Lower bounds from spin-reflection positivity for a hexagonal bipyramid in the attractive Hubbard model

The eight sites have one orbital each, and the 18 bonds are 1–2–…–7, 1–6, 1–7, 1–8, 2–7, 2–8, 3–7, 3–8, 4–7, 4–8, 5–7, 5–8 and 6–8. The Hamiltonian is H = −t Σ hᵢⱼ + U Σ nᵢ↑nᵢ↓, where hᵢⱼ = Σσ (c†ᵢσ cⱼσ + h.c.) hops along a bond. Here t = −1 and U = −6, so energies are in units of |t|.

E(N) is the lowest energy of this finite lattice model with N electrons. We certify E(8) and its even neighbours.

Bounds are rounded outwards (lower ones down, upper ones up), unless marked ≈. Differences and percentages come from the printed numbers, and errors marked < are rounded up.

Every multiplet of 8 electrons has a state with four of each spin. Its amplitudes form a 70×70 matrix W, indexed by the up and down occupations a and b. H acts as L(W) = TW + WT + D∘W, where T is the one-body operator for four spinless fermions, ∘ multiplies entries and D(a, b) = −6a·b. So D is minus a Gram matrix.

Replacing a Hermitian W by |W| can't raise that term and changes no other, so some lowest state has W₀ ⪰ 0 (Lieb). If W ≻ 0 and L(W) ⪰ eW, then E(8) tr(W₀W) = tr(W₀L(W)) ≥ e tr(W₀W). This matrix form of Barta's bound needs only 70×70 factorizations for 4,900 amplitudes. The one-electron levels are −2.606, −2, −1 (twice), 0, 1 (twice) and 4.606. W = 1 has L(W) = 2T − 24, so the lowest four give e ≈ 2×(−6.606) − 24 = −37.212. The best determinant found gives −28.01888 and a converged Lanczos vector −29.56609. Errors below are measured from the latter, as shares of the correlation energy between the two, 1.54721.

The matrix exp(−βT) is a number-projected BCS state, and multiplying its entries by exp(−gD), a Gutzwiller factor, keeps it positive. With tr W² = 1 and δ = 10⁻⁷ added to the diagonal, the largest e and the Rayleigh quotient bracket E(8) (a dash is below −100):

β | g = 0 | g = 0.05 | g = 0.1 | g = 0.2 | g = 0.3
0.15 | [−32.8, −28.2] | [−33.7, −27.5] | [−34.5, −26.8] | [−35.6, −25.6] | [−36.3, −24.9]
0.3 | [−37.5, −29.24] | [−31.5, −29.01] | [−32.5, −28.3] | [−34.2, −26.8] | [−35.4, −25.6]
0.4 | [−61, −29.14] | [−30.54, −29.34] | [−31.6, −28.92] | [−33.5, −27.4] | [−34.9, −26.0]
0.7 | [–, −28.1] | [−42, −29.26] | [−30.43, −29.478] | [−32.0, −28.3] | [−33.8, −26.7]
1.5 | [–, −26.2] | [−61, −28.0] | [−38.1, −29.01] | [−33.5, −28.80] | [−32.9, −27.3]
3 | [–, −25.7] | [−75, −27.5] | [−51, −28.62] | [−47, −28.79] | [−49, −27.5]

The best lower bound here, at β = 0.7 and g = 0.1, errs by 56%, and the best upper bound, at the same point, by 5.7%. Lanczos vectors grown from W = 1 needn't be positive, so δ is tuned for their lower bounds.

steps | least eigenvalue of W | δ | E(8) ≥ | error | E(8) ≤ | error
4 | −0.005 | 0.03 | −31.21 | 106% | −29.307 | 17%
8 | 0.01 | 0.01 | −30.12 | 36% | −29.542 | 1.6%
12 | 0.008 | 0.01 | −29.87 | 20% | −29.5600 | 0.39%
16 | 0.009 | 0.003 | −29.70 | 8.7% | −29.56539 | 0.045%
24 | 0.009 | 10⁻⁴ | −29.5698 | 0.24% | −29.56609 | <0.0007%

After 53 Lanczos steps, W's eigenvalues begin 0.609, 0.312, 0.257, 0.257 and 0.216. With δ = 10⁻⁷ it proves −29.56611 ≤ E(8) ≤ −29.56609, in 0.02 s. Other sectors go the same way.

N | size of W | free electrons | E(N) ≥ | E(N) ≤ | E(N) − E(N − 2)
2 | 8 | −5.212 | −8.1366 | −8.1365 | –
4 | 28 | −9.212 | −15.6543 | −15.6542 | [−7.5178, −7.5176]
6 | 56 | −11.212 | −22.7867 | −22.7866 | [−7.1325, −7.1323]
8 | 70 | −13.212 | −29.5662 | −29.5660 | [−6.7796, −6.7793]
10 | 56 | −13.212 | −35.8993 | −35.8992 | [−6.3333, −6.3330]
12 | 28 | −11.212 | −41.5032 | −41.5031 | [−5.6040, −5.6038]

So at N = 8 the next pair costs 0.4460 to 0.4466 more than the last, against 2.000 for free electrons.